Where are the electrons of Pd¹⁹⁺?

Pd¹⁹⁺ (cobalt-like palladium) has 27 electrons and a fixed nucleus, with H = Σᵢ(−½∇ᵢ² − 46/rᵢ) + W (continuum, nonrelativistic, atomic units), where W sums 1/rᵢⱼ over 351 pairs. Let n count the electrons within R of the nucleus. Bound ⟨n⟩ in an exact ground state, of energy E, for R = 0.046, 0.18, 0.27 and 0.6 bohr.

Bounds are rounded outwards (lower ones down, upper ones up). The gap and percentages come from the printed numbers.

The Hartree–Fock determinant [Ar] 3d⁹ ²D gives E ≤ −4781. So for any number t, a lower bound L on H + tn gives, in the ground state, t⟨n⟩ ≥ L − E ≥ L + 4781. Smearing the 27 electrons to Gaussians of width s lowers their repulsion, and their difference from a screening charge (charges q shaped like exp(−r²/a²)) has a positive Coulomb energy. Dropping that square gives Onsager's inequality W ≥ Σᵢu(rᵢ) − D, with u(r) = maxₛ[Σq erf(r/√(a² + s²))/r − 1/(√(2π)s)] and D = ΣΣqq′/√(π(a² + a′²)). That leaves independent electrons, whose lowest levels we add up. At t = 0, (q, a) = (1.7, 0.032), (5.7, 0.093), (10.6, 0.24), (9.1, 0.39) gives D ≤ 1335.19 (the unrounded sum of self-energies near 36.0, 139, 187, 84.7 and cross terms near 111, 84.0, 44.6, 265, 146, 238). At a few radii, with one term for each Gaussian and the smeared electron's self-energy last, adding the terms as rounded:

r | best s | u(r) | screened charge 46 − ru
0.02 | 0.023 | 45 + 66 + 49 + 26 − 17 = 169 | 42.6
0.05 | 0.032 | 30.0 + 60.2 + 48.7 + 26.1 − 12.5 = 152.5 | 38.4
0.1 | 0.048 | 16.8 + 46.9 + 46.3 + 25.6 − 8.3 = 127.3 | 33.3
0.2 | 0.080 | 8.5 + 27.9 + 39.0 + 23.8 − 5.0 = 94.2 | 27.2
0.5 | 0.18 | 3.40 + 11.39 + 20.81 + 16.39 − 2.22 = 49.77 | 21.1
1 | 0.43 | 1.70 + 5.69 + 10.56 + 8.96 − 0.93 = 25.98 | 20.0

Lower bounds on the filled levels of −½∇² − 46/r + u are 1s² −895.95, 2s² −148.40, 2p⁶ −140.35, 3s² −43.18, 3p⁶ −39.84, 3d⁹ −33.58, so E ≥ −3558.42 − 1335.19 ≥ −4894. That gap, 113 or 2.4% of the upper bound's size, gets divided by t, so t can't be small, while a large t distorts the atom.

The term tn is a barrier of radius R for t > 0, which bounds the count from below, and a well for t < 0, which bounds it from above. The screening is refitted each time. The table has the best t tried from a round series, and, if that gives information, a smaller and a larger one.

R | t | L | count
0.046 | 200 | −4506 | ≥ 1.3
0.046 | 500 | −3994 | ≥ 1.5
0.046 | 1000 | −3389 | ≥ 1.3
0.046 | −200 | −5323 | ≤ 2.8
0.046 | −500 | −6065 | ≤ 2.6
0.046 | −1000 | −7716 | ≤ 3.0
0.18 | 50 | −4404 | ≥ 7.5
0.18 | 100 | −3972 | ≥ 8.0
0.18 | 200 | −3398 | ≥ 6.9
0.18 | −30 | −5218 | ≤ 14.6
0.18 | −70 | −5701 | ≤ 13.2
0.18 | −150 | −6892 | ≤ 14.1
0.27 | 30 | −4486 | ≥ 9.8
0.27 | 70 | −4023 | ≥ 10.8
0.27 | 150 | −3226 | ≥ 10.3
0.27 | −20 | −5213 | ≤ 21.6
0.27 | −50 | −5766 | ≤ 19.7
0.27 | −100 | −6844 | ≤ 20.7
0.6 | 15 | −4510 | ≥ 18.0
0.6 | 30 | −4175 | ≥ 20.2
0.6 | 70 | −3652 | ≥ 16.1
0.6 | −700 | −23753 | ≤ 27.2 (no information)

For the barrier of height 100 and radius 0.18, (q, a) = (1.8, 0.035), (4, 0.1), (11.8, 0.28), (9.4, 0.44) gives D ≤ 1097.28 and, per electron, the lower bounds 1s² −821.09, 2s² −96.31, 2p⁶ −80.39, 3s² −36.43, 3p⁶ −33.24, 3d⁹ −31.61, so H + tn ≥ −2873.93 − 1097.28 ≥ −3972. Hence ⟨n⟩ ≥ (−3972 + 4781)/100 ≥ 8.0. Keeping the screening of t = 0 would give only 7.7.

For the well of depth 70 and radius 0.18, (q, a) = (1.6, 0.031), (6.4, 0.095), (10.7, 0.19), (8.3, 0.35) gives D ≤ 1563.16 and, per electron, the lower bounds 1s² −947.80, 2s² −193.15, 2p⁶ −188.88, 3s² −44.71, 3d¹⁰ −42.53, 3p⁵ −41.49, so H + tn ≥ −4137.35 − 1563.16 ≥ −5701. Hence ⟨n⟩ ≤ (−5701 + 4781)/(−70) ≤ 13.2. Keeping the screening of t = 0 would give only 13.5.

Taking the best rows, and that the count lies between 0 and 27:

R | subshells with ⟨r⟩ < R | determinant's count | certified count | enclosed charge 46 − ⟨n⟩
0.046 | 1s | 2.0 | 1.5 to 2.6 | 43.4 to 44.5
0.18 | 1s 2s 2p | 10.2 | 8.0 to 13.2 | 32.8 to 38.0
0.27 | 1s 2s 2p | 14.5 | 10.8 to 19.7 | 26.3 to 35.2
0.6 | 1s 2s 2p 3s 3p 3d | 26.0 | 20.2 to 27.0 | 19.0 to 25.8

The intervals span 55%, 51%, 61% and 26% of the determinant's counts. On average at most 6.8 electrons lie beyond 0.6 bohr.